Gap between bands −2 and −1 in the continuum model of graphene twisted by 1°

Write wave vectors in the basis of two unit moiré reciprocal vectors, the second 60° anticlockwise of the first, so that G has integer entries and K = (1/3, 1/3). In one valley and in meV, layer 1 has 300 σ·p with p = k + G + K, and layer 2 has 300 σ·p with p = k + G − K. Tunnelling from 2 to 1 is T = Σ (80 + 110 σ·n) exp(iq·r), over q = (−1/3, −1/3), (2/3, −1/3), (−1/3, 2/3), where n is q's direction turned anticlockwise by 90°. Number the bands in order as …, −1, 1, …, continuing from the bare cones. Bound Δ = min E₋₁(k) − max E₋₂(k).

Bounds, including those on ‖W‖ and |k| below, are rounded outwards (lower ones down, upper ones up). Percentages and bounds on Δ come from the printed numbers.

T is 80 times one sum of three phases on its diagonal, and 110 times two others off it, and the three sums' squared sizes add up to 9. So W, which is all of H but the kinetic term, has ‖W‖ ≤ 3√(80² + 110²) ≤ 409.

H has no lowest level, so a truncated matrix A gives no bound by itself. In the window |E| < 99, and for |k| ≤ 0.578, an omitted wave keeps a margin d = 300(|G ± K| − 0.578) − 409 − 99. If every d is positive, the omitted block of H − E has an inverse between ±1/d, even while W is being switched on. So by the Schur complement, with N states kept, bands −2 and −1 lie between levels N/2 − 1 and N/2 of A − R and the same levels of A + R, where R = Σ W|p⟩⟨p|W/d over the omitted states. A bound counts only if it falls inside the window. Where a coarse search puts the edges:

states | least d | E₋₂ at (1/12, −1/12), in A | certified | E₋₁ at Γ, in A | certified
24 | 300(√(7/3) − 0.578) − 508 ≈ −223 | −25.71 | no bound | −11.67 | no bound
48 | 300(√(13/3) − 0.578) − 508 ≈ −57 | −24.58 | no bound | −11.50 | no bound
108 | 300(√(25/3) − 0.578) − 508 ≈ 185 | −24.56 | [−24.63, −24.49] | −11.21 | [−11.31, −11.11]
168 | 300(√(37/3) − 0.578) − 508 ≈ 372 | −24.559 | [−24.561, −24.558] | −11.211 | [−11.213, −11.209]

In A, E₋₂ is too low with 24 or 48 states, and E₋₁ is too low with 24 or 48 states. Threefold rotations leave 1/3 of the zone, a polygon with corners Γ = (0, 0), M′ = (1/2, −1/2), M = (0, 1/2), K′ = (2/3, −1/3) and K = (1/3, 1/3).

k | bare cones | E₋₂ | E₋₁
Γ | −173, −173 | [−25.3, −25.2] | [−11.3, −11.2]
M′ | −87, −87 | [−85.3, −85.2] | [−2.4, −2.3]
K | −173, 0 | [−81.2, −81.0] | [−0.1, 0.1]
K′ | −173, 0 | [−81.2, −81.0] | [−0.1, 0.1]

A is affine in k. On a triangle, the top Ritz value of A + R in the centre's states up to band −2 is convex, and so greatest at a corner. Six triangles give E₋₂ ≤ 3.1:

corners | top Ritz value there
Γ, (0, 1/4), (1/6, 1/6) | −5.3, −46.1, −56.5
Γ, M′, (1/3, −1/6) | 3.1, −80.4, −55.2
Γ, K′, K | −3.9, −59.9, −59.9
(0, 1/4), M, (1/6, 1/6) | −50.7, −82.8, −52.7
(1/6, 1/6), M, K | −56.7, −80.6, −75.4
(1/3, −1/6), M′, K′ | −56.7, −80.6, −75.4

For E₋₁, add to A − R a large multiple of the projector on the centre's states up to band −2. By its rank, the least eigenvalue is still at most the level that bounds E₋₁. That is concave, and so least at a corner. Six triangles give E₋₁ ≥ −24.5:

corners | least eigenvalue there
Γ, M, (1/6, 1/6) | −21.7, −13.0, −5.1
Γ, (1/3, −1/6), K | −23.4, −10.7, −21.2
Γ, M′, (1/3, −1/6) | −21.7, −13.0, −5.1
(1/6, 1/6), M, K | −6.3, −9.7, −5.2
(1/3, −1/6), M′, K′ | −6.3, −9.7, −5.2
(1/3, −1/6), K′, K | −6.9, −14.2, −24.5

Conversely, E₋₂ ≥ −23.3358 at (0, 3/64), found by the bisection below, and E₋₁ ≤ −11.2098 at Γ, so Δ ≤ 12.1260. The slack is the distance to that, as a share of its size. Now bisect the worst cell repeatedly, each half keeping its parent's bound if that is better.

triangles | max E₋₂ ≤ | min E₋₁ ≥ | Δ ≥ | slack | time
6 + 6 | 3.1 | −24.5 | −27.6 | 328% | 0.5 s
24 + 24 | −22.8 | −14.0 | 8.8 | 27% | 2.6 s
100 + 100 | −23.3298 | −11.2124 | 12.1174 | 0.071% | 11 s

So 12.1174 ≤ Δ ≤ 12.1260 meV. Discarding the cells whose bounds rule them out puts the maximum within 0.0091 of (0, 3/64) and the minimum within 0.0046 of Γ, up to symmetry, so the gap is indirect.